Two-electron density-matrix bounds for azete (C₃H₃N), (12e, 11o)

The model geometry is planar Cs, with these bond lengths in Å: C1–C2 1.33; C1–C3 1.53; C2–N 1.53; C3–N 1.27; C1–H1 1.07; C2–H2 1.07; C3–H3 1.08. Angles: C3–C1–C2 86°, H1–C1–C2 137°, H2–C2–C1 140°, H3–C3–C1 136°. H is the Coulomb Hamiltonian of 12 electrons in the 11 natural orbitals of a ¹A′ CASSCF/cc-pVDZ solution, with 8 inner orbitals (8 a′) kept full. This finite model is defined by its integrals in double precision, and its lower bounds say nothing about the continuum.

Orbitals (Cs labels; main atomic weights):
1 (a′): σ(C–N, C–H); N 2p 35%, N 2s 27%, H3 1s 13%
2 (a′): σ(C1–C2, C2–H2); C2 2s 29%, C1 2p 20%, C2 2p 16%
3 (a′): σ(C1–C2, C2–H2); C2 2p 46%, H2 1s 28%
4 (a′): σ(C1–C3); C1 2p 46%, C3 2p 29%
5 (a″): π(C–C, C–N); C2 2p 31%, C1 2p 30%, C3 2p 20%
6 (a″): mixed π; N 2p 35%, C3 2p 25%, C1 2p 21%
7 (a″): mixed π; C3 2p 36%, N 2p 28%, C2 2p 20%
8 (a″): π*(C–C, C–N); C1 2p 34%, C2 2p 31%, C3 2p 18%
9 (a′): σ*(C1–C3); C1 2p 35%, C3 2p 29%, C3 2s 18%
10 (a′): σ*(C1–C2, C2–H2); C2 2s 37%, H2 1s 23%, C1 2s 14%
11 (a′): σ*(C1–C2, C2–H2); C2 2p 41%, H2 1s 32%

The determinant Φ with occupations |22222200000⟩ lies at −169.6533 hartree. E is H's lowest singlet eigenvalue, in millihartree (mEh) from there, and −E will be called the correlation energy. How closely does each positivity condition bound E, and what does it forbid?

Energy bounds are rounded outwards (lower ones down, upper ones up). The gaps and percentages that follow come from the printed numbers, and are rounded down where marked ≥.

⟨H⟩ is linear in the one- and two-electron density matrices (the moments), so its minimum under conditions that every state obeys is a lower bound, here certified in interval arithmetic. The minimizing moments are called the optimum. With annihilators a, occupations n = a†a and their total N, ⟨B†B⟩ ≥ 0 for any linear combination B of monomials aa (D), a†a† (Q) or a†a (G). For aaa (T1) or a†aa (T2), the three-electron terms cancel in ⟨B†B + BB†⟩ ≥ 0. The moments are spin-invariant, and obey the sum rules ⟨X(N − 12)⟩ = ⟨XS_z⟩ = 0 for X = 1 or a†a. So the 12 electrons form 21 singlet and 45 triplet pairs, and the 10 holes 15 and 30. The 1,969 distinct moments fill blocks of these sizes.
operators | A′ | A″
D, Q, spin 0 | 38 | 28
D, Q, spin 1 | 27 | 28
G, spin 0 | 65 | 56
G, spin 1 | 65 | 56
T1, spin 1/2 | 224 | 216
T1, spin 3/2 | 77 | 88
T2, spin 1/2 | 679 | 652
T2, spin 3/2 | 301 | 304

H couples Φ by V = 70 mEh to a function with occupations |22222020000⟩ that lies Δ = 337 above it, so those two alone reach about Δ/2 − √(V² + Δ²/4) = −14. Full CI (30,632 ¹A′ functions) gives a state Ψ with the leading weights |22222200000⟩ 0.867, |22222020000⟩ 0.034, |22221111000⟩ 0.032, |22222002000⟩ 0.0074, |22220220000⟩ 0.0069, |22202200200⟩ 0.0067 and occupations 1.997, 1.984, 1.980, 1.971, 1.928, 1.863, 0.137, 0.076, 0.027, 0.022, 0.016. Ψ proves E ≤ −149.181 and is numerically exact, so a lower bound's gap to that is its own slack. Among cheaper upper bounds, CISD (258 functions) gives −136.2, CISDT (1,762 functions) gives −136.8 and CISDTQ (6,824 functions) gives −148.73.

In the ladder, Pauli caps each spin orbital at one electron. An eigenvalue is the least value of a condition's mean square over B with coefficients of norm 1, and the last column has those below −10⁻⁵ of the next two conditions, at each optimum.
conditions | E ≥ | gap | gap over −E | seconds | eigenvalues
D | −9495 | 9345.819 | 6265% | 2.2 | Q −4.8, G −29
D+Pauli | −7185 | 7035.819 | 4716% | 2.4 | Q −1.0, G −10
DQ | −2076 | 1926.819 | 1292% | 3.5 | G −4.0, T1 −0.50
DG | −179.4 | 30.219 | 20% | 3.0 | Q −0.057, T1 −0.055
DQG | −169.8 | 20.619 | 14% | 3.4 | T1 −0.010, T2 −0.013
DQG+T1 | −156.95 | 7.769 | 5.2% | 7.8 | T2 −0.0041
DQG+T2 | −149.863 | 0.682 | 0.46% | 103 | –
DQG+T1+T2 | −149.863 | 0.682 | 0.46% | 112 | –

D alone lets orbital 4 [σ(C1–C3)] hold 3.87 electrons, and Pauli closes 25% of the D gap.

The D+Pauli optimum violates Q, for example on orbital 1 [σ(C–N, C–H)]. For B = a†₁↑a†₁↓, B†B = (1−n₁↑)(1−n₁↓) = 1 − n₁↑ − n₁↓ + n₁↑n₁↓ has the mean 0.001 in Ψ, but −0.998 in that optimum. In all, Q closes 73% of the D+Pauli gap. Imposing this inequality alone gives E ≥ −6927, or 5.0% of the gain from Q.

The DQ optimum violates G, for example on orbitals 5 [π(C–C, C–N)] and 10 [σ*(C1–C2, C2–H2)]. For B = a†₅↑a₁₀↑, B†B = (1−n₅↑)n₁₀↑ = n₁₀↑ − n₅↑n₁₀↑ has the mean 0.001 in Ψ, but −0.879 in that optimum. In all, G closes 99% of the DQ gap. Imposing this inequality alone gives E ≥ −2066, or 0.5% of the gain from G. All of G on these 2 orbitals gives E ≥ −2062, or 0.7% of that gain.

The DG optimum violates Q, for example on orbitals 1 [σ(C–N, C–H)] and 6, 7 [mixed π]. Take B₁ = a†₇↑a†₇↓, B₂ = a†₆↑a†₆↓ and B₃ = a†₁↑a†₁↓.
rounded mean of | Ψ | DG
B₁†B₁ = (1−n₇↑)(1−n₇↓) = 1 − n₇↑ − n₇↓ + n₇↑n₇↓ | 0.909 | 0.883
B₂†B₂ = (1−n₆↑)(1−n₆↓) = 1 − n₆↑ − n₆↓ + n₆↑n₆↓ | 0.046 | 0.062
B₃†B₃ = (1−n₁↑)(1−n₁↓) = 1 − n₁↑ − n₁↓ + n₁↑n₁↓ | 0.001 | 0.002
B₁†B₂ = a₇↓a₇↑a†₆↑a†₆↓ = a†₆↑a†₆↓a₇↓a₇↑ | −0.180 | −0.206
B₁†B₃ = a₇↓a₇↑a†₁↑a†₁↓ = a†₁↑a†₁↓a₇↓a₇↑ | −0.022 | −0.054
B₂†B₃ = a₆↓a₆↑a†₁↑a†₁↓ = a†₁↑a†₁↓a₆↓a₆↑ | 0.006 | −0.009
For B = B₁ + 3B₂ + 4B₃, the last column gives ⟨B†B⟩ = 0.883 + 9×0.062 + 16×0.002 − 6×0.206 − 8×0.054 − 24×0.009 = −0.411, against 0.227 in Ψ. In all, Q closes 32% of the DG gap. Imposing this 3×3 block alone gives E ≥ −179.2, or 2.1% of the gain from Q. All of Q on these 3 orbitals gives E ≥ −179.2, or 2.1% of that gain.

The DQG optimum violates T1, for example on orbitals 5 [π(C–C, C–N)], 6 [mixed π] and 8 [π*(C–C, C–N)]. For B = a₈↑a₆↑a₅↑ (braces are anticommutators), {B†, B} = n₅↑n₆↑n₈↑ + (1−n₅↑)(1−n₆↑)(1−n₈↑) = 1 − n₅↑ − n₆↑ − n₈↑ + n₅↑n₆↑ + n₅↑n₈↑ + n₆↑n₈↑ has the mean 0.002 in Ψ, but −0.004 in that optimum. In all, T1 closes 62% of the DQG gap. Imposing this inequality alone gains next to nothing. All of T1 on these 3 orbitals gains next to nothing.

The DQG optimum violates T2, for example on orbitals 4 [σ(C1–C3)], 6 [mixed π] and 9 [σ*(C1–C3)]. For B = a†₆↓a₉↑a₄↑, {B†, B} = n₄↑(1−n₆↓)n₉↑ + (1−n₄↑)n₆↓(1−n₉↑) = n₆↓ − n₄↑n₆↓ + n₄↑n₉↑ − n₆↓n₉↑ has the mean 0.003 in Ψ, but −0.002 in that optimum. In all, T2 closes 97% of the DQG gap. Imposing this inequality alone gains next to nothing. All of T2 on these 3 orbitals gains next to nothing.

T2 closes 91% of the DQG+T1 gap. Its eigenvalue −0.0041 at that optimum belongs to B = 0.27 a†₈↑a₇↑a₆↑ + 0.24 a†₇↑a₈↑a₆↑ + 0.24 a†₅↓a₆↓a₆↑ − 0.23 n₈↑a₅↑ + 0.22 a†₇↓a₈↓a₆↑ + …

The optima's moments, here and above, are uncertified. In this selection, n with no arrow counts both spins, and S is an orbital's spin.
rounded mean of | Ψ | DQG+T1+T2 | DQG+T1 | DQG | DQ
n₁ | 1.997 | 1.997 | 1.995 | 1.994 | 1.990
n₂ | 1.984 | 1.983 | 1.983 | 1.978 | 1.000
n₃ | 1.980 | 1.980 | 1.978 | 1.977 | 1.002
n₄ | 1.971 | 1.970 | 1.965 | 1.965 | 1.006
n₅ | 1.928 | 1.927 | 1.926 | 1.924 | 1.001
n₆ | 1.863 | 1.861 | 1.847 | 1.817 | 1.000
n₇ | 0.137 | 0.139 | 0.159 | 0.185 | 1.000
n₈ | 0.076 | 0.076 | 0.078 | 0.081 | 1.000
n₉ | 0.027 | 0.027 | 0.030 | 0.034 | 1.001
n₁₀ | 0.022 | 0.022 | 0.024 | 0.025 | 1.000
n₁₁ | 0.016 | 0.016 | 0.017 | 0.020 | 1.000
a†₇↑a†₇↓a₆↓a₆↑ | −0.180 | −0.182 | −0.192 | −0.216 | 0.006
a†₉↑a†₉↓a₄↓a₄↑ | −0.087 | −0.087 | −0.091 | −0.100 | −0.007
a†₈↑a†₈↓a₆↓a₆↑ | −0.086 | −0.086 | −0.084 | −0.086 | −0.020
S₅·S₆ | −0.025 | −0.025 | −0.024 | −0.026 | −0.006
S₇·S₈ | −0.025 | −0.025 | −0.024 | −0.025 | 0.002

So −149.863 ≤ E ≤ −149.181. CISD provably holds at least 136.2/169.8 ≥ 80.2% of the correlation energy by DQG, and 136.2/149.863 ≥ 90.8% by DQG+T1+T2.